A wire network of six cells at flux 3/8 per square

1 2 · ·
· 2 2 3
4 5 6 ·

Equal digits mark the unit squares of one cell, and thin wires follow the cells' outlines. With f = 3/8 flux quanta per square, bound the lowest eigenvalue λ of (−i d/ds − a)², where a is the vector potential along a wire and junctions are Kirchhoff. In a superconductor, λ sets the Little–Parks shift of Tc.

Bounds are rounded outwards (lower ones down, upper ones up). Percentages come from the printed bounds.

From the picture's lower left corner, the junctions are at A(1, 3), B(1, 2), C(3, 2), D(1, 1), E(2, 1), F(3, 1), G(1, 0), H(2, 0). A ring of length P whose flux is δ from an integer costs at least (2πδ/P)². Share out each wire's kinetic energy among rings:

cells enclosed | wires | P | flux | level | share | share×level ≥
1 | AB AB′ | 4 | 3/8 | 9π²/256 | 1/4 | 0.0867
3 | CF CF′ | 4 | 3/8 | 9π²/256 | 1/4 | 0.0867
4 | DG DG′ | 4 | 3/8 | 9π²/256 | 1/2 | 0.1734
5 | DE DG EH GH | 4 | 3/8 | 9π²/256 | 1/4 | 0.0867
6 | EF EH FH | 4 | 3/8 | 9π²/256 | 1/4 | 0.0867
1, 2 | AB′ AC BD CF DE EF | 10 | 3/2 | π²/100 | 1/4 | 0.0246
2, 3 | AB AC BD CF′ DE EF | 10 | 3/2 | π²/100 | 1/4 | 0.0246
2, 5 | AB AC BD CF DG EF EH GH | 10 | 3/2 | π²/100 | 1/4 | 0.0246
2, 6 | AB AC BD CF DE EH FH | 10 | 3/2 | π²/100 | 1/4 | 0.0246

No wire's shares may exceed 1 in all, and each wire collects share×level from every ring through it. The phase θ is for later.

wire | cells beside it | ℓ | θ = 2πf∫x dy | share used | cost per probability
AB | 1, 2 | 1 | −3π/4 | 1 | 0.0867 + 0.0246 + 0.0246 + 0.0246 = 0.1605
AB′ | 1 | 3 | 0 | 1/2 | 0.0867 + 0.0246 = 0.1113
AC | 2 | 3 | −3π/2 | 1 | 0.0246 + 0.0246 + 0.0246 + 0.0246 = 0.0984
BD | 2 | 1 | −3π/4 | 1 | 0.0246 + 0.0246 + 0.0246 + 0.0246 = 0.0984
CF | 2, 3 | 1 | −9π/4 | 1 | 0.0867 + 0.0246 + 0.0246 + 0.0246 = 0.1605
CF′ | 3 | 3 | −3π | 1/2 | 0.0867 + 0.0246 = 0.1113
DE | 2, 5 | 1 | 0 | 1 | 0.0867 + 0.0246 + 0.0246 + 0.0246 = 0.1605
DG | 4, 5 | 1 | −3π/4 | 1 | 0.1734 + 0.0867 + 0.0246 = 0.2847
DG′ | 4 | 3 | 0 | 1/2 | 0.1734
EF | 2, 6 | 1 | 0 | 1 | 0.0867 + 0.0246 + 0.0246 + 0.0246 = 0.1605
EH | 5, 6 | 1 | −3π/2 | 1 | 0.0867 + 0.0867 + 0.0246 + 0.0246 = 0.2226
FH | 6 | 2 | −9π/4 | 1/2 | 0.0867 + 0.0246 = 0.1113
GH | 5 | 1 | 0 | 1/2 | 0.0867 + 0.0246 = 0.1113

The cheapest wire bounds the whole, so λ ≥ 0.0984, set by AC and BD. From above, London's trial state has constant modulus. If its phase winds (0, 1, 0, 0, 1, 0) times around the cells, its loop currents 2πj obey Kirchhoff's equations, with lengths as resistances and winding − flux as the source:

4j₁ − j₂ = −3/8
−j₁ + 8j₂ − j₃ − j₅ − j₆ = 1 − 9/8
−j₂ + 4j₃ = −3/8
4j₄ − j₅ = −3/8
−j₂ − j₄ + 4j₅ − j₆ = 1 − 3/8
−j₂ − j₅ + 4j₆ = −3/8

Thus j ≈ (−0.1029, −0.0367, −0.1029, −0.0658, 0.1119, −0.0750), and Σj×(right side) ≈ 0.2045. Times 4π², over the total length 22, this gives λ ≤ 0.3670. The windings (0, 1, 0, 0, 0, 1) give the next-lowest value, 0.4335.

Solving on each wire gives an exact count. The levels below k² number Σ⌊kℓ/π⌋ plus the negative pivots of the Hermitian matrix with diagonal Σ cot kℓ and off-diagonals −Σexp(iθ)/sin kℓ.

Here every kℓ is below π, so only the pivots count.

k | pivots, A to H | count
0.5132 | 1.84, 2.35, 1.01, 3.08, 3.98, 0.530, 1.44, 0.022 | 0
0.5133 | 1.84, 2.34, 1.00, 3.08, 3.97, 0.523, 1.42, −0.040 | 1

The count gives 0.26337 ≤ λ ≤ 0.26348. The rings reach 37% of that upper bound, and London's exceeds it by 39%.

The three methods at this and other fields:

flux f | rings' bound, best shares | λ | London's bound | windings
1/20 | 0.0120 | 0.0193 to 0.0194 | 0.0195 | (0, 0, 0, 0, 0, 0)
1/10 | 0.0436 | 0.0744 to 0.0745 | 0.0780 | (0, 0, 0, 0, 0, 0)
1/5 | 0.0654 | 0.111 to 0.112 | 0.124 | (0, 1, 0, 0, 0, 0)
3/10 | 0.0884 | 0.196 to 0.197 | 0.287 | (0, 1, 0, 0, 0, 0)
3/8 | 0.0986 | 0.26337 to 0.26348 | 0.367 | (0, 1, 0, 0, 1, 0)
2/5 | 0.0631 | 0.285 to 0.286 | 0.403 | (0, 1, 0, 0, 1, 0)
1/2 | 0.133 | 0.324 to 0.325 | 0.493 | (0, 2, 0, 0, 1, 0)